Casimir bounds for Mn₉ as a polyhedron of 8 triangles and 3 quadrilaterals

Sites 1, 5 are Mn³⁺ (s = 2); sites 2, 3, 4, 6, 7, 8, 9 are Mn²⁺ (s = 5/2). H = Σ J Sᵢ·Sⱼ over 18 bonds (model values, cm⁻¹):
J = 2 on the path 1–2–…–9, 1–7, 1–8, 2–4, 2–7, 3–8, 4–6, 4–8, 5–8, 6–9, 7–9
Bound E₀, the lowest of its 6,998,400 energies, by splitting H into solvable pieces.

Bounds, including those in the coupled state's steps, are rounded outwards (lower ones down, upper ones up). Gaps, the slack and its shares come from the printed numbers.

If H is a sum of pieces, E₀ is at least the sum of their lowest eigenvalues. S(A) sums the spins on the sites A, so S(A)² = Σ s(s+1) + 2Σ Sᵢ·Sⱼ. Two such spins of sizes a and b, coupled to c (written a ⊗ b → c), have S(A)·S(B) = [c(c+1) − a(a+1) − b(b+1)]/2. Images are under (1 5)(2 6)(3 9)(4 7).

Minimizing each bond, E₀ ≥ −6×2×2×(5/2 + 1) − 12×2×(5/2)×(5/2 + 1) = −294. That would need S₈·S(1,3,4,5,7,9) = −2×7 − 4×8.75 = −49, below its minimum −37.5.

A star is a site with some of its neighbours. A linear program shares the couplings among stars:
  S₈·S(1,3,4,5,7,9) ≥ −(5/2)×(14 + 1) = −37.5
  S₄·S(2,3,5,6,8) ≥ −(5/2)×(12 + 1) = −32.5; likewise S₇·S(1,2,6,8,9)
  S₂·S(1,3,4,7) ≥ −(5/2)×(19/2 + 1) = −26.25; likewise S₆·S(4,5,7,9)
  S₁·S(2,7,8) ≥ −2×(15/2 + 1) = −17; likewise S₅·S(4,6,8)
  S₃·S(2,4,8) ≥ −(5/2)×(15/2 + 1) = −21.25; likewise S₉·S(6,7,8)
Pairs in several pieces get their full J: 2×1 = 2 on 1–2, 1–7, 1–8, 2–3, 2–4, 2–7, 3–4, 3–8, 4–8 (and pairs equivalent by symmetry). So E₀ ≥ −37.5 − 2×32.5 − 2×26.25 − 2×17 − 2×21.25 = −231.5. No weights do better: ⟨Sᵢ·Sⱼ⟩ = −6.625 on 1–2, 5–6; −5 on 1–7, 4–5; −5.375 on 1–8, 5–8; −6.25 on 2–3, 2–4, 4–8, 6–7, 6–9, 7–8; −7.125 on 2–7, 3–8, 4–6, 8–9; −7.875 on 3–4, 7–9 obeys all such inequalities at this energy. But it makes S(3,4,8)² = 26.25 + 2×(−7.875 − 7.125 − 6.25) = −16.25, below its minimum 0.75.

Adding triangles:
  2 S₈·S(1,3,4,5,7,9) ≥ −2×(5/2)×(14 + 1) = −75
  S(1,2,7)² ≥ 0; likewise S(4,5,6)²
  S(2,3,4)² ≥ (1/2)×(3/2) = 0.75; likewise S(6,7,9)²
Subtract the squares' s(s+1) terms, 10×8.75 + 2×6 = 99.5. So E₀ ≥ −75 + 2×0.75 − 99.5 = −173. Bicliques such as S(2,8)·S(1,3,4,7) gain nothing.

S(A)², S(B)² and S(A)·S(B) commute, so mixed pieces are solvable too, bonded or not:
  2 S₈·S(1,3,4,5,7,9) + (21/100) S(1,3,4,5,7,9)² is least at 5/2 ⊗ 11 → 17/2: 2×(−30) + (21/100)×132 = −807/25
  −(21/50) S(1,7,9)·S(3,4,5) + (37/200) S(1,7,9)² + (37/200) S(3,4,5)² is least at 0 ⊗ 0 → 0: −(21/50)×0 + (37/200)×0 + (37/200)×0 = 0
  2 S₂·S(1,3,4,7) + (33/100) S(1,3,4,7)² is least at 5/2 ⊗ 15/2 → 5: 2×(−85/4) + (33/100)×(255/4) = −1717/80 [2 images]
  −(33/50) S(1,7)·S(3,4) + (11/40) S(1,7)² + (11/40) S(3,4)² is least at 9/2 ⊗ 5 → 19/2: −(33/50)×(45/2) + (11/40)×(99/4) + (11/40)×30 = 33/160 [2 images]
  −(79/100) S₁·S₉ ≥ −(79/100)×2×(5/2) = −79/20; likewise S₃·S₅
Pairs in several pieces get their full J: 33/50 + 21/50 − 21/50 − 33/50 = 0 on 1–3, 1–4, 3–7; 21/50 − 21/50 = 0 on 1–5, 3–9; 33/50 + 11/20 + 21/50 + 37/100 = 2 on 1–7, 3–4; 21/50 + 37/100 − 79/100 = 0 on 1–9; 2×33/50 + 21/50 − 21/50 − 2×33/50 = 0 on 4–7 (and pairs equivalent by symmetry). Subtract the squares' s(s+1) terms, (521/100)×(35/4) + 2×6 = 4607/80. So E₀ ≥ −807/25 − 2×1717/80 + 2×33/160 − 2×79/20 − 4607/80 = −3507/25.

Any state's mean energy bounds E₀ from above. A collinear state with 2, 6, 8 down frustrates 1–7, 3–4, 4–5, 7–9 and gives −10×12.5 − 4×10 + 2×10 + 2×12.5 = −120. In a coupled state Sᵢ acts as gᵢS(A) (projection theorem), with g = 1 at first. Joining A to B adds the energy K times the product S(A)·S(B), where K = Σ J gᵢgⱼ over the bonds between them:
  Align S(1,3) to 9/2: g = 4/9 for s = 2 and 5/9 for s = 5/2.
  Align S(2,8) to 5: g = 1/2.
  Align S(4,5,7,9) to 19/2: g = 4/19 for s = 2 and 5/19 for s = 5/2, inner bonds 2×5 + 2×6.25 = 22.5.
  S(4,5,7,9) with S₆, 19/2 ⊗ 5/2 → 7: product (56 − 99.75 − 8.75)/2 = −26.25, K = 3×2×(5/19) + 2×(4/19) = 2, energy −52.5; g scales by (99.75 − 26.25)/56 = 21/16 and −5/16.
  S(1,3) with S(4,5,6,7,9), 9/2 ⊗ 7 → 23/2: product (143.75 − 24.75 − 56)/2 = 31.5, K = 2×(105/304)×(4/9) + 2×(105/304)×(5/9) = 105/152, energy 6615/304; g scales by (24.75 + 31.5)/143.75 = 9/23 and 14/23.
  S(1,3…7,9) with S(2,8), 23/2 ⊗ 5 → 13/2: product (48.75 − 143.75 − 30)/2 = −62.5, K = 2×2×(4/23)×(1/2) + 2×2×(5/23)×(1/2) + 5×2×(735/3496)×(1/2) + 2×(147/874)×(1/2) = 6999/3496, energy < −125.12.
So E₀ ≤ 22.5 − 52.5 + 6615/304 − 125.12 < −133.36, with S = 13/2.

method | certified E₀ | relative gap to −137.28
18 bonds | ≥ −294.00 | 114%
+ 147 stars | ≥ −231.50 | 69%
+ 8 triangles | ≥ −173.00 | 26%
+ 26 bicliques | ≥ −173.00 | 26%
8 pieces as above | ≥ −140.28 | 2.2%
best mixed pieces found (0.6 s) | ≥ −140.19 | 2.1%
SDP, ⟨O†O⟩ ≥ 0 for O linear in the spins (20 moments, <0.1 s) | ≥ −171.03 | 25%
SDP, O quadratic (366 moments, 0.2 s) | ≥ −138.23 | 0.69%
collinear | ≤ −120.00 | 13%
coupled | ≤ −133.36 | 2.9%
matrix-product state (80 multiplets kept, S = 9/2, 4 s) | ≤ −137.28 | 0

Uncertified ⟨Sᵢ·Sⱼ⟩, averaged over images, in the matrix-product state (coupled state in brackets): −4.61 (−5.48) on 1–2, 1.68 (4.92) on 1–7, −4.89 (−5.35) on 1–8, −5.79 (−6.85) on 2–3, −5.73 (−6.74) on 2–4, −5.91 (−6.74) on 2–7, 1.90 (6.15) on 3–4, −6.03 (−6.68) on 3–8, −4.93 (−6.57) on 4–8. The last split's slack, −137.28 + 140.28 = 3, divides among its pieces by how far their means in that state (from unrounded correlations) exceed their minima:
piece | mean | minimum | share with images
−0.66 S(1,7)·S(3,4) + 0.275 S(1,7)² + 0.275 S(3,4)² | 0.77 | 33/160 | 38%
2 S₂·S(1,3,4,7) + 0.33 S(1,3,4,7)² | −21.037 | −21.4625 | 28%
−0.42 S(1,7,9)·S(3,4,5) + 0.185 S(1,7,9)² + 0.185 S(3,4,5)² | 0.64 | 0 | 21%
−0.79 S₁·S₉ | −3.79 | −3.95 | 11%
2 S₈·S(1,3,4,5,7,9) + 0.21 S(1,3,4,5,7,9)² | −32.220 | −32.28 | 2%